Bound states of a network with nine attractive vertices and one lead

The wires are AB, AC, AD, CE, EF, FG, FH, GJ, GM, HI, HK, JM, KL, KN of length 1. A half-infinite lead starts at M. A continuous ψ has the energy ∫ψ′² + Σαψ(vertex)², with α = −2 at C, F and I; α = −1 at B, E, J, K, L and M; α = 0 at A, D, G, H and N. Count the levels λ = −κ² below the continuum, and bound them.

Bounds on λ and κ are rounded outwards (lower ones down, upper ones up), and for the supersolution κ coth κℓ is rounded down and κ/sinh κℓ up. Percentages and factors come from the printed bounds, and are rounded up.

For given vertex values, named after the vertices, the least energy is approached with ψ linear on the wires and nearly constant on the leads:

3A² + D² + E² + F² + 3G² + 3H² − I² + J² + 2K² + M² + N² − 2AB − 2AC − 2AD − 2CE − 2EF − 2FG − 2FH − 2GJ − 2GM − 2HI − 2HK − 2JM − 2KL − 2KN
= (D − A)² − (I + H)² + (N − K)² + 2(A − B/2 − C/2)² − (1/2)(B + C)² + (E − C − F)² − (C + F)² + (F − G − H)² + 3(H − G/3 − K/3)² + (J − G − M)² + (2/3)(G − K/2 − 3M)² − 6(M + K/6)² + (2/3)(K − 3L/2)² − (3/2)L².

With five negative squares, there are exactly five negative levels.

Cutting every wire at its midpoint lowers all levels, and forcing ψ = 0 at a vertex's neighbours raises the lowest. Either way, each attractive vertex is left at the centre of a star, whose κ solves one equation.

vertex | cut star | pinned star
B, L | κ[tanh(κ/2)] = 1, κ ≤ 1.544 | unbound: Σ1/ℓ = 1 ≥ 1
C | κ[2 tanh(κ/2)] = 2, κ ≤ 1.544 | unbound: Σ1/ℓ = 2 ≥ 2
E, J | κ[2 tanh(κ/2)] = 1, κ ≤ 1.044 | unbound: Σ1/ℓ = 2 ≥ 1
F | κ[3 tanh(κ/2)] = 2, κ ≤ 1.223 | unbound: Σ1/ℓ = 3 ≥ 2
I | κ[tanh(κ/2)] = 2, κ ≤ 2.4 | κ[coth(κ)] = 2, κ ≥ 1.91
K | κ[3 tanh(κ/2)] = 1, κ ≤ 0.84 | unbound: Σ1/ℓ = 3 ≥ 1
M | κ[1 + 2 tanh(κ/2)] = 1, κ ≤ 0.624 | unbound: Σ1/ℓ = 2 ≥ 1

So −5.76 ≤ λ₁ ≤ −3.64.

For given vertex values, the least energy plus κ²∫ψ² is a quadratic form. Its matrix Q has the diagonal α + κ×(leads) + Σκ coth κℓ and the off-diagonals −κ/sinh κℓ. At κ = 1.98, (κ coth κℓ, κ/sinh κℓ) is (2.056, 0.558) for ℓ = 1. Rounded down and applied to (1, 1, 1, 1, 1, 1, 1, 2, 20, 1, 1, 1, 1, 1), Q gives

A: 6.168×1 − 0.558×(1 + 1 + 1) = 4.494
B: 1.056×1 − 0.558×1 = 0.498
C: 2.112×1 − 0.558×(1 + 1) = 0.996
D: 2.056×1 − 0.558×1 = 1.498
E: 3.112×1 − 0.558×(1 + 1) = 1.996
F: 4.168×1 − 0.558×(1 + 1 + 2) = 1.936
G: 6.168×1 − 0.558×(1 + 1 + 1) = 4.494
H: 6.168×2 − 0.558×(1 + 20 + 1) = 0.06
I: 0.056×20 − 0.558×2 = 0.004
J: 3.112×1 − 0.558×(1 + 1) = 1.996
K: 5.168×1 − 0.558×(2 + 1 + 1) = 2.936
L: 1.056×1 − 0.558×1 = 0.498
M: 5.092×1 − 0.558×(1 + 1) = 3.976
N: 2.056×1 − 0.558×1 = 1.498

Such a positive vector with no negative row (a supersolution) makes Q positive semidefinite, so λ₁ ≥ −3.9204. In general Q has one negative pivot for each level below −κ². Take the pivots from A to N.

At κ = 1.975 they are 6.16, 1.00, 2.05, 2.00, 2.95, 4.05, 6.08, 6.08, 0.0012, 3.05, 2.86, 0.943, 4.91, 1.93, and at 1.974 the negative one is K's −7.2, so −3.9007 ≤ λ₁ ≤ −3.8966.
At κ = 1.133 they are 4.19, 0.237, 0.526, 0.998, 0.363, 0.358, 2.33, 0.859, −1.38, 1.29, 2.79, 0.158, 0.827, 0.609, and at 1.132 the negative ones are H's −0.45 and K's −4.8, so −1.2837 ≤ λ₂ ≤ −1.2814.
At κ = 1.011 they are 3.96, 0.138, 0.218, 0.086, −32.6, 1.98, 3.60, 3.56, −0.883, 1.44, 2.80, 0.063, 1.68, 0.017, and at 1.01 the negative ones are E's −46, I's −0.88 and N's −0.0031, so −1.0222 ≤ λ₃ ≤ −1.0201.
At κ = 0.809 they are 3.63, −0.013, 3.88, 1.58, 0.804, 0.623, 2.33, 1.61, −1.29, 0.977, 2.29, −0.143, 0.052, 0.700, and at 0.808 the negative ones are B's −0.014, I's −1.3, L's −0.15 and M's −0.012, so −0.6545 ≤ λ₄ ≤ −0.6528.
At κ = 0.622 they are 3.38, −0.135, 0.494, 1.25, −0.699, 2.64, 3.04, 3.01, −1.17, 0.960, 2.16, −0.282, 0.0049, 1.28, and at 0.621 the negative ones are B's −0.14, E's −0.71, I's −1.2, L's −0.28 and M's −0.0014, so −0.3869 ≤ λ₅ ≤ −0.3856.

Against those upper bounds, κ² of the deepest cut stars overstates the binding energies by at most 48%, 87%, a factor of 2.4, a factor of 3.7 and a factor of 3.9, and the supersolution, with κ set just above the numerical ground state's, overstates the first by at most 0.62%.

With R the inverse of the zero-energy form's matrix, changing one α by −1/Rᵥᵥ makes that form singular, and a level passes through zero.

vertex | α | Rᵥᵥ | the count becomes
A | 0 | 0 | 5 for every α
B | −1 | −5/3 | 4 for α ≥ −2/5
C | −2 | 1/3 | 6 for α < −5
D | 0 | 1 | 6 for α < −1
E | −1 | 0 | 5 for every α
F | −2 | 4/3 | 6 for α < −11/4
G | 0 | 0 | 5 for every α
H | 0 | 1/3 | 6 for α < −3
I | −2 | −2/3 | 4 for α ≥ −1/2
J | −1 | −1/6 | 4 for α ≥ 5
K | −1 | 0 | 5 for every α
L | −1 | −2/3 | 4 for α ≥ 1/2
M | −1 | −1/6 | 4 for α ≥ 5
N | 0 | 1 | 6 for α < −1